Delsarte–Yudin and Cohn–Woo three-point bounds for 45 particles on the sphere S⁶ with the image-screened repulsion 1/r − 1/√(r² + 0.36)

N = 45 classical particles lie on the unit sphere in ℝ⁷, and r is the chord between two. The energy E sums 1/r − 1/√(r² + 0.36) over all 990 pairs, and E₀ is its minimum.

Bounds are rounded outwards (lower ones down, upper ones up). The percentages that pairs and triples leave or close come from the printed bounds, and shares of the slack are rounded so that they add up.

Write 1/r − 1/√(r² + 0.36) as f(t), with t = x·y = 1 − r²/2. The zonal polynomials of S⁶ are P₁ = t, P₂ = (7t² − 1)/6, P₃ = (3t³ − t)/2, P₄ = (33t⁴ − 18t² + 1)/16, P₅ = (143t⁵ − 110t³ + 15t)/48, … By the addition theorem, each structure factor S_k = 1 + (2/45) Σ_pairs P_k(t) is a sum of squares. For h = Σ c_k P_k,
E = 1012.5 c₀ − 22.5 h(1) + Σ_pairs (f − h) + 22.5 Σ_(k≥1) c_k S_k,
so E₀ ≥ 1012.5 c₀ − 22.5 h(1) if h ≤ f and c₁, c₂, … ≥ 0.

Where should h touch f? The uniform moments are ⟨t^j⟩ = 0, 1/7, 0, 1/21, 0, … If S₁ to S_m vanished, a particle's 44 partners would have Σ t^j = 45⟨t^j⟩ − 1 = −1, 38/7, −1, 8/7, −1, … up to j = m. Rule m, the Gauss or Radau quadrature for these sums, puts w partners at each root t of a polynomial. As f's derivatives are nonnegative, its Hermite interpolant there is an h ≤ f. Each has c_k ≥ 0, and proves E₀ ≥ 22.5 Σ w f. The last column is the rule's own 1 + Σ w P_(m+1)(t), which no real configuration can make negative. All entries are calculated from the unrounded t and w.
m | polynomial | t (w) | f(t) | lower bound | S_(m+1)
1 | 44t + 1 | −0.023 (44) | 0.05444 | 53.8 | −6.3
2 | (t + 1)(301t − 31) | −1 (5.02), 0.103 (38.98) | 0.02109, 0.06524 | 59.60 | −6.0
3 | 259t² + 42t − 31 | −0.436 (18.39), 0.274 (25.61) | 0.03382, 0.08704 | 64.151 | −0.68
4 | (t + 1)(279t² + 22t − 31) | −1 (0.57), −0.375 (19.81), 0.296 (23.62) | 0.02109, 0.03597, 0.09072 | 64.521 | 1.0
At m = 5, 30t³ + 63t² + 4t − 7 has a root outside (−1, 1). Rule 4 has S₆ = 3.0, S₇ = −0.016, S₈ = 0.79, S₉ = 0.66, S₁₀ = 1.8. Imposing S_k ≥ 0 up to k = 18 gives 64.522.

For an explicit h of degree 4, round the nodes to −1, −0.4, −0.4, 0.3, 0.3 (doubled where h is tangent). Calculated unrounded and shown to 6 decimals, f's divided differences are
order 0: 0.021087, 0.03507, 0.03507, 0.091376, 0.091376
order 1: 0.023306, 0.035413, 0.080436, 0.175398
order 2: 0.020179, 0.064319, 0.13566
order 3: 0.033953, 0.101916
order 4: 0.052279
h = 0.021087 + 0.023306(t + 1) + 0.020179(t + 1)(t + 0.4) + 0.033953(t + 1)(t + 0.4)² + 0.052279(t + 1)(t + 0.4)²(t − 0.3)
= 0.055388 + 0.07746t + 0.103253t² + 0.112372t³ + 0.052279t⁴
= 0.072627 + 0.114918 P₁ + 0.112944 P₂ + 0.074915 P₃ + 0.025347 P₄.
Here f − h = (t + 1)(t + 0.4)²(t − 0.3)² f⁽⁵⁾(ξ)/120 ≥ 0, h(1) = 0.40075 and E₀ ≥ 64.51.

Could real particles follow rule 4? Call its shells A, B, C. The polynomials ℓ_a = Σ ℓ_ak P_k that are 1 on shell a and 0 on the others are 0.0392 + 0.0973 P₁ + 1.0582 P₂, 0.3656 − 1.6776 P₁ − 2.0432 P₂, 0.5952 + 1.5802 P₁ + 0.985 P₂. Sums of their products would be uniform averages, so a pair in shell c, at t, would carry 45 Σ ℓ_ak ℓ_bk P_k(t)/n_k − ℓ_a(1)δ_bc − ℓ_b(1)δ_ac triangles with the other sides a and b, where n_k = 1, 7, 27 counts harmonics. The table uses the unrounded t and ℓ, and takes each triangle on one of its sides.
ab on c | Gram determinant | count
AA on A | −4 | −0.515
AB on A | −1.891 | 1.446
AC on A | −0.495 | −1.362
BB on A | −0.563 | −5.119
BC on A | −0.006 | 23.48
CC on A | −0.351 | 1.507
BB on B | 0.472 | 5.922
BC on B | 0.714 | 13.033
CC on B | 0.618 | 9.917
CC on C | 0.789 | 14.273
The count is negative for AA on A, AC on A and BB on A. The count is positive, although a negative determinant forbids the triangle, for AB on A, BC on A and CC on A.

For three distinct particles x, y, z let u = x·y, v = x·z, p = y·z − uv and q = (1 − u²)(1 − v²). The zonal polynomials of the azimuths about x become Q₀ = 1, Q₁ = p, Q₂ = (6p² − q)/5, Q₃ = (8p³ − 3pq)/5, Q₄ = (80p⁴ − 48p²q + 3q²)/35, Q₅ = (24p⁵ − 20p³q + 3pq²)/7, … Averaged over triples, M_k[i, j] = 43⟨u^i v^j Q_k⟩ + ⟨u^(i+j) (1 − u²)^k⟩ is positive semidefinite, by the same addition theorem, and the Gram determinant requires q ≥ p². A semidefinite program adds this up to total degree D, and interval arithmetic verifies its bound.
D | moments | nearest shells t (w) with w > 0.06, uncertified | lower bound | seconds
8 | 40 | −1 (0.4), −0.86 (0.4), −0.37 (19.7), 0.3 (23.5), 0.54 (0.1) | 64.560 | 0.4
10 | 66 | −1 (0.3), −0.84 (0.7), −0.38 (17), −0.21 (3), 0.3 (23) | 64.600 | 1.4
12 | 101 | …, −0.84 (0.2), −0.57 (3.6), −0.32 (16.7), 0.12 (1.2), 0.31 (21.9) | 64.623 | 3.4
14 | 146 | …, −0.61 (2.3), −0.35 (16.6), −0.12 (1.7), 0.16 (2.5), 0.31 (20.5) | 64.639 | 3.8
16 | 203 | …, −0.42 (4.6), −0.31 (13.4), 0.08 (0.8), 0.25 (7.6), 0.33 (14.9) | 64.642 | 27

The best of 1000 numerical descents has, numerically, 11 kinds of site, with t from −0.999 to 0.420. Its verified energy gives 64.642 ≤ E₀ ≤ 64.779. Random positions average 78.90, so the correlation energy (the amount that the upper bound saves) is 14.12. Pairs alone leave 1.8% of the correlation energy. Triples close 14.8% of that at D = 8, 30.4% at D = 10, 39.3% at D = 12, 45.5% at D = 14 and 46.7% at D = 16, leaving 0.97%.

At D = 10 the gain over pairs (uncertified) falls to 82% without M₀, 19% without M₁, 46% without M₂ and 32% without M₃. It stays above 95% without any one of q ≥ p², M₄ and M₅. At D = 16, S₁ to S₈ are 0, 0.00060, 0, 0.054, 1.2, 2.5, 0.42, 0.71 in the relaxed optimum (where 0 means under 10⁻⁴) and 4.8×10⁻⁶, 0.0017, 0.012, 0.10, 1.2, 2.2, 0.60, 0.70 in the trial. On the trial, the certificate's slack comes from M₃ (36%), penalized triangles (30%), M₂ (16%), M₄ (7%), M₁ (6%) and smaller terms (5%). No pair's slack can exceed the gap, so interval bounds on it show that a ground state has every r ≥ 0.35.